Proving Temple's hypothesis for ¹A₁, ³B₂ and ¹B₂ in Li₂H₂⁶⁺ (square, R = 1.25 bohr)

Two electrons move in the continuum around fixed nuclei: Li(1), Li(2), H(1) and H(2) go round a square of side R, where R = 1.25. In atomic units Ĥ = h₁ + h₂ + 1/r₁₂, with h = −∇²/2 − 3/r_Li(1) − 3/r_Li(2) − 1/r_H(1) − 1/r_H(2). Energies omit the nuclear repulsion, 1/1.25 + 2·3/1.25 + 9/1.25 + 2·3/1.768 ≈ 16.194. The point group is C2v, with Li(1) at (0, 0.63, 0.31), Li(2) at (0, −0.63, 0.31), H(1) at (0, −0.63, −0.94) and H(2) at (0, 0.63, −0.94). In each of the sectors ¹A₁ (totally symmetric), ³B₂ (transforming like y) and ¹B₂, the levels are E₀ ≤ E₁ ≤ …, with each multiplet counted once. How much repulsion must a bound on E₁ keep for Temple's inequality to bound E₀?

Bounds are rounded outwards (lower ones and ρ down, upper ones up). Gaps and widths come from the printed numbers, and the gaps are rounded up.

For a normalized ψ of K symmetrized correlated Gaussians, λ = ⟨Ĥ⟩ is an upper bound and r = (Ĥ − λ)ψ is the residual. If λ < ρ ≤ E₁, then (Ĥ − E₀)(Ĥ − ρ) ≥ 0, which gives Temple's E₀ ≥ λ − ‖r‖²/(ρ − λ). Even with half its kinetic energy, h is certified to stay above −14.3. So with T the electrons' kinetic energy and any s > 0, Ĥ + c ≥ (T + s)/2 for c = 28.6 + s/2. Dividing the product by Ĥ + c discounts the residual's short wavelengths, and gives the weighted bound E₀ ≥ λ − μ(ρ + c)/(ρ − λ) for a certified μ ≥ 2⟨r|(T + s)⁻¹|r⟩. Both norms are rounded up far enough to cover the rounding of λ.

The states of h below −1.69 are counted by the eigenvalues above 1 of its Birman–Schwinger kernel. Expanding that in 2024 Sturmians, with a bound on the rest, shows that eigenvalue number 28 is at most 0.971, so there are only 27: 11×a₁ + 7×b₂ + 6×b₁ + 3×a₂. Gaussian orbitals |i⟩ approximate those, and 5×a₁ + 2×b₁ + 4×b₂ + a₂ more, marked °, allow for correlation. Bounds on their residuals prove h ≥ Σ eᵢ|i⟩⟨i| − 1.69(1 − P), where P projects on all 39. These are the main ones used below, with their radius about the centre of charge, their mean inverse distance from each kind of centre (which shows where they sit) and their e:

orbital | √⟨r²⟩ | ⟨1/r_Li(1)⟩ | ⟨1/r_H(1)⟩ | e
1a₁ | 0.795 | 1.88 | 0.72 | −8.794
1b₂ | 0.896 | 2.03 | 0.70 | −7.666
2a₁ | 1.16 | 0.88 | 1.19 | −5.227
2b₂ | 1.5 | 0.79 | 1.09 | −3.898
3a₁ | 1.6 | 0.86 | 0.62 | −3.791
4a₁ | 1.4 | 0.99 | 0.60 | −3.749
3b₂ | 2.0 | 0.74 | 0.48 | −3.079
6a₁ | 2.3 | 0.54 | 0.58 | −2.645
12a₁° | 1.8 | 0.91 | 0.74 | −1.419
11b₂° | 1.6 | 1.70 | 0.71 | −0.218

Without repulsion a configuration has its bare energy, the sum of its e. A state with an electron outside P is only known to lie above −8.794 − 1.69 = −10.484, a ceiling on every bound from these orbitals. Bazley's projection restores part of the repulsion: by Cauchy–Schwarz, 1/r₁₂ is at least the operator that is (Q r₁₂ Q)⁻¹ on a set Q of configurations and 0 elsewhere, so that replacement lowers every level. A bound is set either by an eigenvalue of the matrix inside Q or by something left outside. Q starts from the lowest two configurations. Each later step adds the lowest one outside if that holds the bound down, and otherwise the one that gains most at that step. The first few give a certificate: with their bare energies D on a diagonal and a rounded matrix M ≥ Q r₁₂ Q, completing squares in D + M⁻¹ − x leaves as many negative ones as there are eigenvalues below x. That is done with the exact M⁻¹ and shown rounded, without terms under 0.0005, and rounding M and x can leave it a little below the table's row for the same configurations. The conclusions use each table's last row, and not these short certificates. Each table also shows how far below λ the two bounds on E₀ fall with that ρ, rounded up.

¹A₁ has 16·17/2 (a₁⊗a₁) + 11·12/2 (b₂⊗b₂) + 8·9/2 (b₁⊗b₁) + 4·5/2 (a₂⊗a₂) = 248 configurations. With K = 256 (75 s), λ = −16.3334983, ‖r‖² = 0.322, s = 5, c = 31.1 and μ = 3.96×10⁻⁶.

added to Q | its bare energy | ρ set by | ρ | ρ − λ | Temple gap | weighted gap
nothing |  | (1b₂)² | −15.332 | 1.0014983 | 0.322 | 0.0000624
(1a₁)² | −8.794 − 8.794 = −17.588 | (1b₂)² | −15.332 | 1.0014983 | 0.322 | 0.0000624
(1b₂)² | −7.666 − 7.666 = −15.332 | Q's matrix | −14.242 | 2.0914983 | 0.154 | 0.0000320
1a₁ 4a₁ | −8.794 − 3.749 = −12.543 | Q's matrix | −14.221 | 2.1124983 | 0.153 | 0.0000317
1b₂ 3b₂ | −7.666 − 3.079 = −10.745 | Q's matrix | −14.202 | 2.1314983 | 0.152 | 0.0000314
1b₂ 2b₂ | −7.666 − 3.898 = −11.564 | Q's matrix | −14.193 | 2.1404983 | 0.151 | 0.0000313
1b₂ 11b₂° | −7.666 − 0.218 = −7.884 | Q's matrix | −14.185 | 2.1484983 | 0.150 | 0.0000312
all 248 |  | Q's matrix | −14.047 | 2.2864983 | 0.141 | 0.0000296

Dropping the repulsion already gives ρ > λ. For the first three, with x = −14.223:

rows of M | rows of M⁻¹, to four decimals | diagonal of D + M⁻¹ − x
0.962  −0.318  −0.016 | 1.1573  0.3535  0.0585 | −2.2077
−0.318  1.071  −0.180 | 0.3535  1.0622  0.1401 | −0.0468
−0.016  −0.180  1.405 | 0.0585  0.1401  0.7304 | 2.4104

The quadratic form is about 2.410(v₃ + 0.024v₁ + 0.058v₂)² − 2.209(v₁ − 0.158v₂)² + 0.0005v₂². Outside Q nothing is below 1a₁ 2a₁ at −14.021, so E₁ ≥ −14.223, against the table's −14.221.

³B₂ has 16·11 (a₁⊗b₂) + 8·4 (b₁⊗a₂) = 208 configurations. With K = 256 (78 s), λ = −15.6375259, ‖r‖² = 0.354, s = 5, c = 31.1 and μ = 2.37×10⁻⁶.

added to Q | its bare energy | ρ set by | ρ | ρ − λ | Temple gap | weighted gap
nothing |  | 1b₂ 2a₁ | −12.893 | 2.7445259 | 0.129 | 0.0000158
1a₁ 1b₂ | −8.794 − 7.666 = −16.460 | 1b₂ 2a₁ | −12.893 | 2.7445259 | 0.129 | 0.0000158
1b₂ 2a₁ | −7.666 − 5.227 = −12.893 | 1a₁ 2b₂ | −12.692 | 2.9455259 | 0.121 | 0.0000149
1a₁ 2b₂ | −8.794 − 3.898 = −12.692 | Q's matrix | −12.234 | 3.4035259 | 0.105 | 0.0000132
1b₂ 6a₁ | −7.666 − 2.645 = −10.311 | Q's matrix | −12.226 | 3.4115259 | 0.104 | 0.0000132
1b₂ 12a₁° | −7.666 − 1.419 = −9.085 | Q's matrix | −12.219 | 3.4185259 | 0.104 | 0.0000131
2a₁ 3b₂ | −5.227 − 3.079 = −8.306 | Q's matrix | −12.216 | 3.4215259 | 0.104 | 0.0000131
all 208 |  | Q's matrix | −12.183 | 3.4545259 | 0.103 | 0.0000130

Dropping the repulsion already gives ρ > λ. For the first three, with x = −12.235:

rows of M | rows of M⁻¹, to four decimals | diagonal of D + M⁻¹ − x
1.341  −0.026  0.088 | 0.7484  0.0088  −0.0390 | −3.4766
−0.026  1.469  −0.166 | 0.0088  0.6887  0.0687 | 0.0307
0.088  −0.166  1.653 | −0.0390  0.0687  0.6139 | 0.1569

The quadratic form is about −3.477(v₁ − 0.003v₂ + 0.011v₃)² + 0.157(v₃ + 0.436v₂)² + 0.0008v₂². Outside Q nothing is below 1a₁ 3b₂ at −11.873, so E₁ ≥ −12.235, against the table's −12.234.

¹B₂ has 16·11 (a₁⊗b₂) + 8·4 (b₁⊗a₂) = 208 configurations. With K = 256 (80 s), λ = −14.6672127, ‖r‖² = 0.384, s = 5, c = 31.1 and μ = 4.70×10⁻⁶.

added to Q | its bare energy | ρ set by | ρ | ρ − λ | Temple gap | weighted gap
nothing |  | 1b₂ 2a₁ | −12.893 | 1.7742127 | 0.217 | 0.0000483
1a₁ 1b₂ | −8.794 − 7.666 = −16.460 | 1b₂ 2a₁ | −12.893 | 1.7742127 | 0.217 | 0.0000483
1b₂ 2a₁ | −7.666 − 5.227 = −12.893 | 1a₁ 2b₂ | −12.692 | 1.9752127 | 0.195 | 0.0000439
1a₁ 2b₂ | −8.794 − 3.898 = −12.692 | Q's matrix | −12.250 | 2.4172127 | 0.159 | 0.0000367
1b₂ 6a₁ | −7.666 − 2.645 = −10.311 | Q's matrix | −12.243 | 2.4242127 | 0.159 | 0.0000366
1b₂ 12a₁° | −7.666 − 1.419 = −9.085 | Q's matrix | −12.238 | 2.4292127 | 0.159 | 0.0000365
2b₂ 3a₁ | −3.898 − 3.791 = −7.689 | Q's matrix | −12.234 | 2.4332127 | 0.158 | 0.0000365
all 208 |  | Q's matrix | −12.209 | 2.4582127 | 0.157 | 0.0000362

Dropping the repulsion already gives ρ > λ. For the first three, with x = −12.251:

rows of M | rows of M⁻¹, to four decimals | diagonal of D + M⁻¹ − x
0.706  −0.090  −0.101 | 1.4458  0.1101  0.1075 | −2.7632
−0.090  1.445  −0.269 | 0.1101  0.7223  0.1257 | 0.0803
−0.101  −0.269  1.634 | 0.1075  0.1257  0.6393 | 0.1983

The quadratic form is about −2.763(v₁ − 0.040v₂ − 0.039v₃)² + 0.203(v₃ + 0.642v₂)² + 0.0012v₂². Outside Q nothing is below 1a₁ 3b₂ at −11.873, so E₁ ≥ −12.251, against the table's −12.250.

Below, E₀ is enclosed by λ and the smallest gap. Separate Ritz calculations bound E₁ from above. The width of E₀'s enclosure is given relative to the ionization energy (the ion's ground energy, from a separate trial function, less this level's upper bound: −8.791 + 16.333 = 7.542 for ¹A₁, −8.791 + 15.637 = 6.846 for ³B₂, −8.791 + 14.667 = 5.876 for ¹B₂).

sector | leading configurations of E₀ → E₁ (uncertified) | E₀ | width | E₁ | E₁ − E₀
¹A₁ | (1a₁)² (95%) → (1b₂)² (91%) | [−16.3335279, −16.3334983] | 0.00039% | [−14.047, −13.938] | [2.286, 2.396]
³B₂ | 1a₁ 1b₂ (over 99%) → 1b₂ 2a₁ (78%) | [−15.6375389, −15.6375259] | 0.00019% | [−12.183, −12.168] | [3.454, 3.470]
¹B₂ | 1a₁ 1b₂ (97%) → 1b₂ 2a₁ (62%) | [−14.6672489, −14.6672127] | 0.00062% | [−12.209, −12.195] | [2.458, 2.473]

The second Ritz value of ψ's Gaussians, −12.158 in ³B₂ and −12.159 in ¹B₂, is above E₁ and would be a false ρ. The lowest triplet is ³B₂, as the same methods give ³A₁ ≥ −13.271, ³B₁ ≥ −12.505 and ³A₂ ≥ −11.438.